Building a superpotential for a Green–Sellin–Zachor potential, one function at a time

In the continuum in three dimensions, H = −½∇² + V(r) in atomic units, with V(r) = −(1 + 30/(1 + 0.5(e^(2r) − 1)))/r. Bound the lowest level E with ℓ = 2 and with ℓ = 4 by factorizing H. Errors are relative to the binding energy.

Bounds are rounded outwards (lower ones down, upper ones up). Errors come from the printed numbers, unless stated otherwise.

For ℓ = 2 and any φ(r), let A = d/dr − 3/r + φ. On reduced radial functions H = ½A†A + L, where L = V + ½(φ′ + 6φ/r − φ²), so E ≥ inf L (Barta), as A†A ≥ 0. If the solution of Au = 0 has a finite norm and energy, it gives the upper bound ⟨L⟩. Maximizing inf L is a convex problem. Of 27 candidate terms, each step adds the one that does best and can be rounded and proved in interval arithmetic, with near ties going to the shorter formula. A few of the others, picked by rank, are compared with it, using unrounded and uncertified optima. The tables give each step's bounds, L at a few radii, and the time to round and prove the lower bound. Errors are measured from the middle of the node count's interval.

1. Alone, 1/(1 + r) leaves an error of 15%. Using e^(−r) instead would make it 1.3 times as large, and using 1/√r instead would make it 2.7 times as large. With φ = 13/(1 + r), L = −1/r + 39/(r(1 + r)) − 91/(1 + r)² − 30/(r(0.5 + 0.5e^(2r))) ≥ −28.3, tightest at r ≈ 0.27. Here u = r³ (1 + r)⁻¹³.
2. Adding r/(1 + r²) removes 97% of the error. That gain would be 99.9% as large with r e^(−r), 79% with a constant and under 1% with 1/r. With φ = 10.7/(1 + r) + 7.015r/(1 + r²), L = −1/r + 32.1/(r(1 + r)) + 24.5525/(1 + r²) − 62.595/(1 + r)² − 75.0605r/((1 + r)(1 + r²)) − 31.6201125r²/(1 + r²)² − 30/(r(0.5 + 0.5e^(2r))) ≥ −24.728, tightest at r ≈ 0.23 and 0.49. Here u = r³ (1 + r)^(−10.7) (1 + r²)^(−3.5075).
3. Adding r/(0.04 + r²) removes 52% of the error. That gain would be 96% as large with r/√(0.04 + r²), 69% with r e^(−100r²) and under 1% with 1/r. With φ = 10.34/(1 + r) + 7.19r/(1 + r²) + 0.092r/(0.04 + r²), φ′ = −10.34/(1 + r)² − 7.19(1 + r)(r − 1)/(1 + r²)² − 2.3(1 + 5r)(5r − 1)/(1 + 25r²)² and L ≥ −24.679, tightest at r ≈ 0.22 and 0.48.

A validated node count gives −24.633998 < E < −24.633997.
step | lower | error | upper | error | L(0.1) | L(0.21) | L(0.33) | L(0.48) | L(0.8) | time
1 | −28.3 | 15% | −24.03 | 2.5% | −0.8 | −26.7 | −27.6 | −23.3 | −14.9 | 10 ms
2 | −24.728 | 0.38% | −24.6327 | 0.0053% | −22.77 | −24.718 | −24.686 | −24.727 | −23.771 | 40 ms
3 | −24.679 | 0.18% | −24.63300 | 0.0040% | −24.458 | −24.677 | −24.649 | −24.677 | −23.728 | 70 ms

Refitting without one term multiplies the final unrounded error by ∞ (1/(1 + r)), 56 (r/(1 + r²)) and 2.1 (r/(0.04 + r²)). At step 3 the dual optimum (uncertified), the lowest-energy distribution that these terms can't rule out, puts probabilities 0.0014, 0.5079 and 0.4907 at r ≈ 0.0251, 0.224 and 0.476. Its ⟨r⟩ ≈ 0.347 and ⟨V⟩ ≈ −75.2 compare with the true 0.348 and −75.6.

For ℓ = 4, L = V + ½(φ′ + 10φ/r − φ²).

1. Alone, 1/r leaves an error of 23%. With φ = 4.5/r, L = 10.125/r² − 1/r − 30/(r(0.5 + 0.5e^(2r))) ≥ −0.0247, tightest at r ≈ 20.
2. Adding r e^(−0.0001r²) removes 74% of the error. That gain would be 98% as large with r e^(−0.01r). With φ = 3/r + 0.0038r e^(−0.0001r²), L = 9/r² − 1/r + 0.0095e^(−0.0001r²) − 0.00000038r²e^(−0.0001r²) − 0.00000722r²e^(−0.0002r²) − 30/(r(0.5 + 0.5e^(2r))) ≥ −0.0212, tightest at r ≈ 21 and 64.
3. Adding r e^(−0.2r) removes 88% of the error. That gain would be 15% as large with e^(−0.2r). With φ = 3.47/r + 0.00338r e^(−0.0001r²) − 0.095r e^(−0.2r), L = 9.59455/r² − 1/r + 0.0068614e^(−0.0001r²) − 0.000000338r²e^(−0.0001r²) − 0.0000057122r²e^(−0.0002r²) − 0.19285e^(−0.2r) + 0.0095r e^(−0.2r) + 0.0003211r²e^(−0.0001r(2000 + r)) − 0.0045125r²e^(−0.4r) − 30/(r(0.5 + 0.5e^(2r))) ≥ −0.02014, tightest at r ≈ 15 and 28.

A validated node count gives −0.020001 < E < −0.020000.
step | lower | error | upper | error | L(10) | L(19) | L(27) | L(36) | L(50) | time
1 | −0.0247 | 23% | u ∉ L² | – | 0.0012 | −0.0246 | −0.0231 | −0.0200 | −0.0159 | 20 ms
2 | −0.0212 | 6.0% | u ∉ L² | – | −0.0013 | −0.0211 | −0.0207 | −0.0201 | −0.0207 | 40 ms
3 | −0.02014 | 0.70% | u ∉ L² | – | −0.01506 | −0.02006 | −0.02012 | −0.02006 | −0.02010 | 80 ms

At step 3 the dual optimum (uncertified), the lowest-energy distribution that these terms can't rule out, puts probabilities 0.225, 0.696 and 0.079 at r ≈ 15.4, 28.1 and 53.9. Its ⟨r⟩ ≈ 27.3 and ⟨V⟩ ≈ −0.0408 compare with the true 27.5 and −0.0400.